Bounds on ground-state correlations in the Hubbard model on a chain with hexagons and four sites per cell at n = 1

Spin-½ electrons move on an infinite one-dimensional lattice with sites A, B, C and D in each cell. Each cell's bonds, with the far end's cell offset in brackets, are of four types:
  α: A–B
  β: B–C
  γ: C–D
  δ: A–C(1), C–A(1)
Coordination numbers are 3 for A, 2 for B, 4 for C, and 1 for D.

  H = −Σ_bonds t T_ij + Σ_sites (U/2) q_i²,

with T_ij = Σ_σ (c†_iσ c_jσ + h.c.) and q_i = n_i − 1. Here t = 1 and U = 10. There is n = 1 electron per site, and e is the ground-state energy per site. What can be proved about ⟨q(D0)²⟩ and ⟨S(A0)·S(B0)⟩, with S_i the spin at i, and about other local means, in any ground state averaged over the translations and point symmetries of H? Sites are named by position, so B1 is site B of cell 1.

Bounds and proved ranges are rounded outwards (lower ends down, upper ends up). Percentages and ratios come from the printed numbers.

Averaging also over spin rotations and the particle–hole symmetry changes none of the means bounded here. The state's expectation values (moments) have the given density, and obey four more kinds of constraint. Minimizing and maximizing a mean over all symmetric moments that do so is a semidefinite program, whose dual certifies the range.

Positivity: ⟨O†O⟩ ≥ 0 for every O on one bond, and for all linear combinations of the following. Operators are taken from windows: those of radius 0 to 2, counted in bonds, around the sites B0 C0 hold 2, 6 and 12 sites. The largest supplies c_i; b_i. That of radius 1 supplies S_i; {n_i, n_i²}; c_i c_i; c†_i c_j; c_i c_j; q_i c_j; S_i c_j; c†_i c_j c_j; S_i S_j; S_i c_l; q_i c_l. Here a pair i, j is a bond; l is two bonds from i; b_iσ = (2n_i,−σ − 1)c_iσ. Adjoints and all spin components are included. Positivity is also imposed for all O on the sites A0 B0 C0 and A0 C1 D1. These involve 649 moments and give e ≥ −0.3455.

Energy: a ground state lies below every trial state. Uncorrelated sites, filled at random so as to minimize just the on-site terms, have energy 0. A Hartree–Fock state in a doubled cell (local spins up to 0.49, hardly any net spin) gives e ≤ −0.2451. Matrix-product states of bond dimension 16, 40 and 100 give e ≤ −0.2915, −0.2991 and −0.3011. So the moments' energy is held below −0.3011.

Stationarity: ⟨[H, O]⟩ = 0 for every number-conserving O. A search among O of low degree gave 33 independent equations with no new moments, raising the bound to −0.3400. Of six simple examples, the three most violated without stationarity follow. We write P_ij = c†_i↑ c†_i↓ c_j↓ c_j↑ + h.c., X_ij = Σ_σ (c†_iσ c_jσ + h.c.)(n_i,−σ − ½), Y_ij = Σ_σ (c†_iσ c_jσ + h.c.)(n_i,−σ − n_j,−σ)², S_ij = ½ c†_i σ c_j + h.c. (σ being the Pauli matrices) and R_kij = c†_k↑ c†_k↓ (c_i↓ c_j↑ + c_j↓ c_i↑) + h.c.
O = Σ_σ (n_i,−σ − ½) c†_iσ c_jσ − h.c., with i = D0, j = C0, gives after merging equivalent terms
  −1 + 2⟨q(D0)²⟩ + ⟨X(D0,B0)⟩ − ⟨q(C0) q(D0)⟩ + 4⟨S(C0)·S(D0)⟩ + 2⟨P(C0,D0)⟩ + 5⟨Y(C0,D0)⟩ + 2⟨X(D0,A1)⟩ = 0.
From the best trial state's unrounded means these terms are about −1.000, 0.058, 0.015, 0.027, −1.952, 0.054, 2.775 and 0.023, which cancel to three decimals. Without stationarity, the moments found at the lowest and highest ⟨q(D0)²⟩ make it −1.23 and 1.93.
O = Σ_σ (n_i,−σ − ½) c†_iσ c_jσ − h.c., with i = C0, j = D0, gives after merging equivalent terms
  −1 + 2⟨q(C0)²⟩ − ⟨q(C0) q(D0)⟩ + 4⟨S(C0)·S(D0)⟩ + 2⟨P(C0,D0)⟩ + 5⟨Y(C0,D0)⟩ − 0.5⟨q(C0) T(B0,D0)⟩ + 2⟨S(C0)·S(B0,D0)⟩ + ⟨R(C0,B0,D0)⟩ − ⟨q(C0) T(D0,A1)⟩ + 4⟨S(C0)·S(D0,A1)⟩ + 2⟨R(C0,D0,A1)⟩ = 0.
From the best trial state's unrounded means these terms are about −1.000, 0.161, 0.027, −1.952, 0.054, 2.775, 0.022, −0.088, 0.044, 0.041, −0.167 and 0.083, which cancel to three decimals. Without stationarity, the moments found at the lowest and highest ⟨q(D0)²⟩ make it −1.08 and 1.49.
O = Σ_σ (n_i,−σ − ½) c†_iσ c_jσ − h.c., with i = A0, j = B0, gives after merging equivalent terms
  −1 + 2⟨q(A0)²⟩ − ⟨q(A0) q(B0)⟩ + 4⟨S(A0)·S(B0)⟩ + 2⟨P(A0,B0)⟩ + 5⟨Y(A0,B0)⟩ + ⟨X(A0,C0)⟩ − ⟨q(A0) T(B0,C1)⟩ + 4⟨S(A0)·S(B0,C1)⟩ + 2⟨R(A0,B0,C1)⟩ = 0.
From the best trial state's unrounded means these terms are about −1.000, 0.129, 0.028, −2.054, 0.056, 2.888, 0.009, 0.043, −0.185 and 0.086, which cancel to three decimals. Without stationarity, the moments found at the lowest and highest ⟨q(D0)²⟩ make it −0.06 and −0.03.

Stability: the state is a ground state of H − μN for some chemical potential μ, so ⟨O†[H − μN, O]⟩ ≥ 0. This is imposed for linear combinations of one-site operators from the window of radius 1. Particle–hole symmetry allows μ = 0, so they may add or remove particles. For Hermitian O it is the sum rule ⟨[O, [H, O]]⟩ ≥ 0:
  O = q(D0) gives ⟨T(C0,D0)⟩ ≥ 0.

The table has the proved ranges as constraints are added, and then as some are weakened again.
constraints | ⟨q(D0)²⟩ | ⟨S(A0)·S(B0)⟩ | seconds
single bonds and energy | 0.0000 to 0.6695 | −0.748 to 0.249 | <0.1
positivity and energy | 0.0002 to 0.0960 | −0.710 to 0.038 | 1
+ stationarity | 0.0040 to 0.0575 | −0.696 to −0.033 | 1
+ stability | 0.0040 to 0.0424 | −0.696 to −0.033 | 1
all four, with the mean-field ceiling −0.2451 | 0.0004 to 0.0453 | −0.715 to 0.238 | 2
no energy ceiling | 0.0000 to 0.0474 | −0.718 to 0.250 | 2
no energy ceiling and no stability | 0.0000 to 1.0000 | −0.720 to 0.250 | 2
For ⟨q(D0)²⟩, stationarity narrows the range by 44%, and stability then narrows it by 28%. With no ceiling it is 1.2 times as wide, and there stability cuts 95% of the range. For ⟨S(A0)·S(B0)⟩, stationarity narrows the range by 11%. With no ceiling it is 1.5 times as wide.

With all constraints, the proved ranges are these, beside uncertified values.
mean | bonds apart | proved range | best trial state | mean field
⟨q(D0)²⟩ | 0 | 0.0040 to 0.0424 | 0.0292 | 0.0194
⟨q(A0)²⟩ | 0 | 0.032 to 0.136 | 0.065 | 0.056
⟨q(B0)²⟩ | 0 | 0.030 to 0.090 | 0.050 | 0.038
⟨q(C0)²⟩ | 0 | 0.066 to 0.132 | 0.081 | 0.074
⟨T(C0,D0)⟩ | 1 | 0.080 to 0.728 | 0.577 | 0.388
⟨T(A0,B0)⟩ | 1 | 0.268 to 0.794 | 0.602 | 0.389
⟨T(B0,C0)⟩ | 1 | 0.082 to 0.725 | 0.410 | 0.385
⟨T(C0,A1)⟩ | 1 | 0.225 to 0.663 | 0.368 | 0.381
⟨S(A0)·S(B0)⟩ | 1 | −0.696 to −0.033 | −0.513 | −0.240
⟨S(C0)·S(A1)⟩ | 1 | −0.447 to 0.012 | −0.213 | −0.231
⟨S(C0)·S(D0)⟩ | 1 | −0.679 to 0.148 | −0.488 | −0.240
⟨S(B0)·S(C0)⟩ | 1 | −0.590 to 0.158 | −0.266 | −0.236
⟨q(C0) q(D0)⟩ | 1 | −0.036 to −0.001 | −0.027 | −0.019
⟨q(C0) q(A1)⟩ | 1 | −0.052 to 0.005 | −0.016 | −0.018
⟨q(A0) q(B0)⟩ | 1 | −0.053 to −0.003 | −0.028 | −0.019
⟨q(B0) q(C0)⟩ | 1 | −0.043 to 0.002 | −0.018 | −0.018

The sign of the spin correlation is antiferromagnetic for ⟨S(A0)·S(B0)⟩, and left open for ⟨S(C0)·S(A1)⟩, ⟨S(C0)·S(D0)⟩ and ⟨S(B0)·S(C0)⟩. The ranges prove, for instance, ⟨q(C0)²⟩ > ⟨q(D0)²⟩. They exclude none of the mean-field values. The energy itself is known to 13% of the 0.3011 gained over the uncorrelated sites: −0.3400 ≤ e ≤ −0.3011.